H₅⁴⁺ as an irregular planar cluster: a lower bound from the local energy of a combination of Slater functions

An electron moves around these fixed nuclei, with positions (x, y, z) in bohr:
  1: charge 1 at (1.9, 0.8, 0)
  2: charge 1 at (−0.3, 1.4, 0)
  3: charge 1 at (1.2, −1.4, 0)
  4: charge 1 at (−1, −1.3, 0)
  5: charge 1 at (−1.8, 0.5, 0)
E is the ground-state energy. In atomic units, without the constant repulsion between the nuclei, H = −∇²/2 + V, where V is the sum over the nuclei of −(charge)/(distance from the nucleus). Write Δ for ∇².
A variational calculation with many Gaussians gives E ≈ −2.3965 (computed). The task is to prove a lower bound without a basis set.

Terms that are alike share a coefficient, and are written as sums:
  Σ is over all the nuclei
  Σ_B is over nucleus 2
  Σ_D is over nucleus 4
  Σ_K is over the pair (2, 5), 1.7 apart
  Σ_M is over the pair (3, 4), 2.2 apart
  Σ_N is over the pair (1, 2), 2.3 apart
  Σ_P is over the pair (2, 4), 2.8 apart
  Σ_T is over the triple (2, 4, 5)
Inside a sum, a, b and d are the electron's distances from the first, second and third nucleus. So |∇a| = 1 and Δa = 2/a, and c = ∇a·∇b is the cosine of the angle between the directions to the two nuclei. Also r² = x² + y² + z².

For a positive function P, which may have cusps but no kink across a surface, the local energy of φ = P is
  W = Hφ/φ = V − ΔP/(2P).
For any state ψ, integration by parts gives ⟨ψ|H − W|ψ⟩ = ∫|∇ψ − ψ∇φ/φ|²/2 ≥ 0, so E ≥ inf W (Barta's inequality). If P is a linear combination of fixed functions, W ≥ a given bound is one linear constraint on the coefficients for each point, so the best bound comes from linear programs, and needs no integrals. Only a few constraints are active. Adding a multiple of f to P changes W at the rate ((V − W)f − Δf/2)/P. The sum of these rates, weighted by the active constraints' Lagrange multipliers, is the rate at which the best bound starts to change, so it gives the coefficient's sign. The exception is an f that outgrows P far away, as a negative coefficient would then make P negative. Limits are for ε → 0⁺. Where W diverges, the constraint is that its leading coefficient is not negative, and the rates are those of that coefficient. The rates use the printed coefficients. Multipliers and optimized values are only computed. The multipliers add up to 1, apart from those where W diverges, and negligible ones are left out. “Proved” means that P > 0 and W ≥ the bound were verified for all configurations by interval arithmetic on boxes, with 1/r as a coordinate far away, and with each pole bounded through its coefficient. Proved bounds are rounded down, and the gaps and their percentages come from the bounds and E as printed.

Far away, W tends to −k²/2 if P falls off as exp(−kr), so the bound can only approach E if k ≤ √(−2E) ≈ 2.19. Start with equal orbitals on all the nuclei, P = Σ(exp(−1.9a)). At a nucleus, W has a pole with coefficient 1.9/P minus the charge. For one nucleus of each kind:
  nucleus 1: P ≈ 1.028, coefficient 0.848
  nucleus 2: P ≈ 1.057, coefficient 0.798
  nucleus 3: P ≈ 1.031, coefficient 0.843
  nucleus 4: P ≈ 1.045, coefficient 0.818
  nucleus 5: P ≈ 1.062, coefficient 0.789
No pole is negative, and E ≥ −3.54 is proved, which leaves a gap of 1.1 to the computed E. W is lowest at (0, −0.1, 0), 1.5 from nucleus 2, which is constraint (1).

Each new term comes from a scan of simple ones, with exponents and constants sized from the variational calculation. Every candidate in turn is added, with all the coefficients roughly optimized, and is set aside if that fails or makes them very large. One of the rest is picked by how close its bound comes to the computed E, with a penalty for a long formula. The other candidates shown are sampled afterwards, favouring those that gain, but leaving out any that beat it or nearly tie. Pairs of the candidates shown are tried too, though some may be skipped. A pair is kept only if it looks clearly better than those tried that include the term picked and have no tiny coefficient. These tries are reported only when they are adopted.

Round 1. About 210 candidates are tried for a term βf, including these:
  f = Σ_T((a + b + d) exp(−0.64a − 0.64b − 0.64d)).
  f = exp(−1.9√(5 + r²)), Δf = (3.61r²/(5 + r²) + 1.9r²/((5 + r²)√(5 + r²)) − 5.7/√(5 + r²)) exp(−1.9√(5 + r²)).
  f = Σ_M(a exp(−1.9b)), Δf = Σ_M((2/a − 3.8a/b + 3.61a − 3.8c) exp(−1.9b)). It outgrows P far away, so β ≥ 0.
  f = exp(−1.9√(2 + r²)), Δf = (3.61r²/(2 + r²) + 1.9r²/((2 + r²)√(2 + r²)) − 5.7/√(2 + r²)) exp(−1.9√(2 + r²)).
  f = Σ_K((a − b) exp(−1.9a)), Δf = Σ_K((2/a − 3.8(a − b)/a − 2/b + 3.8(c − 1) + 3.61(a − b)) exp(−1.9a)).
With all the coefficients optimized again:
  f | rate at (1) | best β | bound
  Σ_T((a + b + d) exp(−0.64a − 0.64b − 0.64d)) | 1.3 | 3.9 | −3.12
  exp(−1.9√(5 + r²)) | 0.15 | 67 | −3.00
  Σ_M(a exp(−1.9b)) | −0.048 | no gain (meaning under about 1% of what is left to gain)
  exp(−1.9√(2 + r²)) | 0.97 | 7.5 | −3.08
  Σ_K((a − b) exp(−1.9a)) | 0.23 | 0.33 | −3.47
Keep exp(−1.9√(5 + r²)), so that P = Σ(exp(−1.9a)) + β exp(−1.9√(5 + r²)).
With β = 70, E ≥ −3.01 is proved, which leaves a gap of 0.61.
At the optimum, the active constraint is:
  (1) (−1.16, 0.89, 0), 0.75 from nucleus 5: multiplier 1

Round 2. About 210 candidates are tried for a term γf, including these:
  f = Σ_D(exp(−1.9a)/(3 + a)), Δf = Σ_D((−3.8/(a(3 + a)) + 3.61/(3 + a) − 2/(a(3 + a)²) + 3.8/(3 + a)² + 2/(3 + a)³) exp(−1.9a)).
  f = Σ_T(exp(−0.64a − 0.64b − 0.64d)).
  f = Σ_P((a² − b²) exp(−3a)), Δf = Σ_P((−18a + 6b²/a + 9a² − 9b² + 12bc) exp(−3a)).
  f = Σ_N(exp(−1.9a − 0.95b)), Δf = Σ_N((−3.8/a − 1.9/b + 0.9025(5 + 4c)) exp(−1.9a − 0.95b)).
With all the coefficients optimized again:
  f | rate at (1) | best γ | bound
  Σ_D(exp(−1.9a)/(3 + a)) | −0.0059 | −1.0 | −3.00
  Σ_T(exp(−0.64a − 0.64b − 0.64d)) | 0.11 | 3.5 | −2.73
  Σ_P((a² − b²) exp(−3a)) | 1.1 | 0.039 | −2.95
  Σ_N(exp(−1.9a − 0.95b)) | −0.0036 | no gain
Keep Σ_T(exp(−0.64a − 0.64b − 0.64d)), so that P = Σ(exp(−1.9a)) + β exp(−1.9√(5 + r²)) + γ Σ_T(exp(−0.64a − 0.64b − 0.64d)).
With γ = 4 and β = 60, E ≥ −2.74 is proved, which leaves a gap of 0.34.

Round 3. So far k = 1.9. Try other values in P = Σ(exp(−ka)) + β exp(−k√(5 + r²)) + γ Σ_T(exp(−ka/3 − kb/3 − kd/3)), with k/3 rounded up to two digits, optimizing the coefficients for each:
  k = 1.5: −2.72
  k = 1.7: −2.70
  k = 1.9: −2.73
  k = 2: −2.77
  k = 2.1: −2.82
Keep k = 1.7, so that P = Σ(exp(−1.7a)) + β exp(−1.7√(5 + r²)) + γ Σ_T(exp(−0.57a − 0.57b − 0.57d)).
With γ = 3 and β = 25, E ≥ −2.71 is proved, which leaves a gap of 0.31.

Round 4. About 210 candidates are tried for a term δf, including these:
  f = Σ_K(exp(−1.7a − 0.85b)), Δf = Σ_K((−3.4/a − 1.7/b + 0.7225(5 + 4c)) exp(−1.7a − 0.85b)).
  f = Σ_M(exp(−0.85a − 0.85b)/(a + b)), Δf = Σ_M((−1.7/(a(a + b)) − 1.7/(b(a + b)) + 1.445(1 + c)/(a + b) − 2/(a(a + b)²) − 2/(b(a + b)²) + 3.4(1 + c)/(a + b)² + 4(1 + c)/(a + b)³) exp(−0.85a − 0.85b)).
  f = Σ_B(exp(−6a)), Δf = Σ_B((36 − 12/a) exp(−6a)).
  f = z² exp(−3√(5 + r²)), Δf = (2 + 9r²z²/(5 + r²) + 3r²z²/((5 + r²)√(5 + r²)) − 21z²/√(5 + r²)) exp(−3√(5 + r²)).
With all the coefficients optimized again:
  f | best δ | bound
  Σ_K(exp(−1.7a − 0.85b)) | 0.50 | −2.69
  Σ_M(exp(−0.85a − 0.85b)/(a + b)) | 0.071 | −2.69
  Σ_B(exp(−6a)) | −0.049 | −2.70
  z² exp(−3√(5 + r²)) | −130 | −2.64
Keep z² exp(−3√(5 + r²)), so that P = Σ(exp(−1.7a)) + β exp(−1.7√(5 + r²)) + γ Σ_T(exp(−0.57a − 0.57b − 0.57d)) + δz² exp(−3√(5 + r²)).
With δ = −130, γ = 3 and β = 25, E ≥ −2.64 is proved, which leaves a gap of 0.24.

So far, P = Σ(exp(−1.7a)) + 25 exp(−1.7√(5 + r²)) + 3 Σ_T(exp(−0.57a − 0.57b − 0.57d)) − 130z² exp(−3√(5 + r²))
gives E ≥ −2.64. The gap is 10% of the binding energy, −E.

The search went further. Those steps are left out, as each gained little or was not proved, but they did lead to a better bound. The best one proved is E ≥ −2.63, which leaves a gap of 0.23, and comes from
  P = Σ(exp(−1.7a)) + 35.3 exp(−1.7√(5 + r²)) + 3 Σ_T(exp(−0.57a − 0.57b − 0.57d)) − 130z² exp(−3√(5 + r²)) − 4 exp(−1.7√(2 + r²)).